Seven quantum particles joined as a network of 13 bonds: bounds from springs

Seven distinguishable particles of mass 1, except that numbers 2 and 3 have mass 2, move in the two-dimensional continuum at zero total momentum. They are bonded along 12, 13, 14, 15, 16, 17, 23, 24, 25, 34, 35, 46, 57, and H = Σpᵢ²/2mᵢ + Σ_bonds v(r), with ħ = 1. Bound the ground-state energy E for v = −1/r and v = r.

Bounds are rounded outwards (lower ones down, upper ones up), and the constants in their formulas in the safe direction. Percentages come from the printed numbers.

If the kinetic energy is at least Σap², with each p conjugate to its bond, then E is at least the sum of the lowest levels e(a) of ap² + v. The naive split divides each particle's 1/2m equally among its bonds. Any springs kr²/2 on the bonds give a split that wastes nothing: if their ground state has ⟨r²⟩ = D on a bond, then a = kD²/2 and p = Σₗ⟨rₗ·r⟩pₗ/⟨r²⟩ (optimized Hall–Post). In the tables D, a and e are rounded down in turn, and sums count each bond of a row. For k = 1 the normal modes' z = ω² solve (2z − 5)(z² − 6z + 7)(2z³ − 27z² + 108z − 117) = 0, and are 1.59, 1.75, 2.50, 4.41, 4.84, 6.91, so Σω = ΣD ≈ 11.09.
bonds | naive a | D | a
12, 13 | 1/12 + 1/16 = 7/48 | 0.71426 | 0.25508
14, 15 | 1/12 + 1/8 = 5/24 | 0.84692 | 0.35863
16, 17 | 1/12 + 1/4 = 1/3 | 1.02813 | 0.52852
23 | 1/16 + 1/16 = 1/8 | 0.63245 | 0.19999
24, 25, 34, 35 | 1/16 + 1/8 = 3/16 | 0.79024 | 0.31223
46, 57 | 1/8 + 1/4 = 3/8 | 1.06035 | 0.56217

For v = −1/r, scaling gives e(a) = −1/a. The best springs obey k ∝ 1/D^(3/2), solved by iteration (0.06 s) and rounded.
bond | naive e | e at k = 1 | tuned k | D | a | e
12 (×2) | −6.858 | −3.921 | 0.68 | 0.9436 | 0.3027 | −3.304
14 (×2) | −4.800 | −2.789 | 0.43 | 1.2736 | 0.3487 | −2.868
16 (×2) | −3.000 | −1.893 | 0.2 | 2.1299 | 0.4536 | −2.205
23 | −8.000 | −5.001 | 1 | 0.7273 | 0.2644 | −3.783
24 (×4) | −5.334 | −3.203 | 0.55 | 1.0825 | 0.3222 | −3.104
46 (×2) | −2.667 | −1.779 | 0.19 | 2.2054 | 0.4620 | −2.165
Summing over bonds gives E ≥ −63.986 (naive), −38.577 (k = 1) and −37.283 (tuned k). Parabolas α + 6.74 kr²/2 that touch v lie above it, so envelope theory gives Σα + Σω ≤ −27.951 + 7.178 × √6.74, and E ≤ −9.315. A Gaussian with variances sD has ⟨H⟩ ≤ 1.7945/s − 14.494/√s, so E ≤ −29.266 at s = 0.0613. Write it as exp(−ρ²/4s). Any function of this hyperradius ρ sees at most −0.59817∇² − 46.992/ρ in 12 dimensions, the operator that reproduces those terms, so E ≤ −30.509.
Thus −37.283 ≤ E ≤ −30.509. Relative to the best upper bound, the three splits fall short by 110%, 26% and 22%, and the envelope misses by 69%. Tuning the springs closes 16% of the gap left at k = 1.

For v = r, scaling gives e(a) ≥ 1.73721 a^(1/3). The best springs obey k ∝ 1/√D, solved by iteration (0.06 s) and rounded.
bond | naive e | e at k = 1 | tuned k | D | a | e
12 (×2) | 0.914 | 1.10173 | 0.93 | 0.75666 | 0.26622 | 1.11754
14 (×2) | 1.029 | 1.23424 | 0.84 | 0.92361 | 0.35828 | 1.23384
16 (×2) | 1.204 | 1.40455 | 0.75 | 1.17470 | 0.51747 | 1.39469
23 | 0.868 | 1.01590 | 1 | 0.65302 | 0.21321 | 1.03781
24 (×4) | 0.994 | 1.17853 | 0.88 | 0.84463 | 0.31389 | 1.18062
46 (×2) | 1.252 | 1.43375 | 0.73 | 1.21694 | 0.54054 | 1.41512
Summing over bonds gives E ≥ 13.642 (naive), 16.07856 (k = 1) and 16.08267 (tuned k). Parabolas α + 1.33 kr²/2 that touch v lie above it, so envelope theory gives Σα + Σω ≤ 5.821 + 10.125 × √1.33, and E ≤ 17.498. A Gaussian with variances sD has ⟨H⟩ ≤ 2.5311/s + 15.692 √s, so E ≤ 16.144 at s = 0.47. Functions of its hyperradius see at most −0.84370∇² + 4.6252 ρ in 12 dimensions, so E ≤ 16.129.
Thus 16.08267 ≤ E ≤ 16.129. Relative to the best upper bound, the three splits fall short by 15%, 0.31% and 0.29%, and the envelope misses by 8.5%. Tuning the springs closes 8% of the gap left at k = 1.